Flux 0 or π in the Hubbard model on the orthogonal-dimer chain

Spin-½ electrons move on an infinite one-dimensional lattice with sites A, B, C and D in each cell. Each cell's bonds, with the far end's cell offset in brackets, are of three types:
  α (sides): A–B, A–C, B–D, C–D, with t = 1
  β (dimers): B–C, with t = 0.5
  γ (dimers): D–A(1), with t = 0.5
Each site has three bonds.

  H = −Σ_bonds t T_ij + Σ_sites U d_i,

with T_ij = Σ_σ (c†_iσ c_jσ + h.c.), n_i = n_i↑ + n_i↓ and d_i = n_i↑ n_i↓. Here U = 8. In a second model t has the opposite sign on A–C and B–D, in every cell. Which has the lower ground-state energy per site e, at n = 1/4, 1/2, 1, 5/4 and 3/2 electrons per site?

Bounds are rounded outwards (lower ones down, upper ones up), and a tiny safety margin can shift even round values. Gaps come from the printed numbers.

Only the product of signs around a ring matters. The mean diagonal element of the k-th power of the matrix −t_ij sums closed walks of k steps. For k = 2 to 5 it is 2.25, −1.5, 10.0625 and −11.25 in the first model, and 2.25, 1.5, 10.0625 and 11.25 in the second, so rings of three sites tell them apart.

Lower bounds come from Anderson's argument. In a symmetry-averaged state equivalent terms have equal means, so one cell of H − μ Σ n_i has the same mean as any cluster operator h with the same total coefficient for each type of term. That mean is at least the lowest level of h over all particle numbers. The equivalent sites are A ~ D and B ~ C. In the second model the symmetries may change signs of c, so within a type a hopping on a reversed bond counts with a minus sign. The coefficients are optimized on the sites B0 C0 D0 A1, and then on A0 B0 C0 D0 A1 B1 C1 D1, there with T_ij and S_i·S_j allowed on further pairs (S_i the spin at i), in 5 s a point. Sites are named by position, so B1 is site B of cell 1. Upper bounds are from matrix-product states of bond dimension up to 56. The gap between the two is given relative to the energy that the upper bound gains over uncorrelated sites, filled at random so as to minimize just the on-site terms.

For the first model at n = 1, with sites numbered from 1 as listed, the coefficients on four sites, at μ = 4.27, round to
  h = −4(T_13 + T_23)/2 − 0.5 T_12 − 0.5 T_34 + 16.03 d_3 − 0.03 d_4 + 16(d_1 + d_2)/2 − 8.56 n_3 + 0.02 n_4 − 8.54(n_1 + n_2)/2.
With 0, 1, 2, … electrons the lowest levels are about 0.00, −10.09, −16.14, −18.976, −18.974, −18.977, −15.71, −11.07, −2.16. The proved minimum gives e ≥ [−18.9766 + 4.27 × 4]/4 ≥ −0.4742. A separate certificate, not shown, has less rounded coefficients, and its own minimum over all particle numbers gives −0.4737.

For the second, the coefficients on four sites, at μ = 3.73, round to
  h = 2 T_13 − 2 T_23 − 0.5 T_12 − 0.5 T_34 + 16.03 d_3 − 0.03 d_4 + 8 d_1 + 8 d_2 − 7.46 n_3 − 3.73 n_1 − 3.73 n_2.
The levels are about 0.00, −8.90, −13.54, −16.807, −16.814, −16.826, −13.99, −7.94, 2.16. The proved minimum gives e ≥ [−16.8258 + 3.73 × 4]/4 ≥ −0.4765. A separate certificate with less rounded coefficients gives −0.4737.

The table's other lower bounds, including all those on 8 sites, come from separate certificates that are not shown. Unless stated otherwise, what follows uses the better lower bound in each row.
n | model | lower bound, 4 sites | lower bound, 8 sites | upper bound | uncorrelated sites | gap
1/4 | first | −0.6251 | −0.5909 | −0.5805 | 0 | 1.8%
1/4 | second | −0.5154 | −0.4785 | −0.4636 | 0 | 3.2%
1/2 | first | −1.0095 | −0.9275 | −0.9209 | 0 | 0.72%
1/2 | second | −0.8141 | −0.7342 | −0.7270 | 0 | 0.99%
1 | first | −0.4737 | −0.3429 | −0.3395 | 0 | 1.0%
1 | second | −0.4737 | −0.3429 | −0.3395 | 0 | 1.0%
5/4 | first | 1.2134 | 1.3381 | 1.3517 | 2.0000 | 2.1%
5/4 | second | 1.0528 | 1.2559 | 1.2746 | 2.0000 | 2.6%
3/2 | first | 3.1859 | 3.2658 | 3.2730 | 4.0000 | 0.99%
3/2 | second | 2.9905 | 3.0725 | 3.0791 | 4.0000 | 0.72%

The second energy minus the first lies, at
  n = 1/4: between −0.4785 + 0.5805 = 0.102 and −0.4636 + 0.5909 = 0.1273, so the first model is lower.
  n = 1/2: between −0.7342 + 0.9209 = 0.1867 and −0.7270 + 0.9275 = 0.2005, so the first model is lower.
  n = 1: between −0.3429 + 0.3395 = −0.0034 and −0.3395 + 0.3429 = 0.0034, so these bounds do not decide. The energies are in fact equal: up to signs of c the second model reverses every t, and so does particle–hole conjugation.
  n = 5/4: between 1.2559 − 1.3517 = −0.0958 and 1.2746 − 1.3381 = −0.0635, so the second model is lower.
  n = 3/2: between 3.0725 − 3.2730 = −0.2005 and 3.0791 − 3.2658 = −0.1867, so the second model is lower.
The 4-site bounds already decide n = 1/4, 1/2 and 3/2. By continuity the two energies cross between n = 1/2 and 5/4.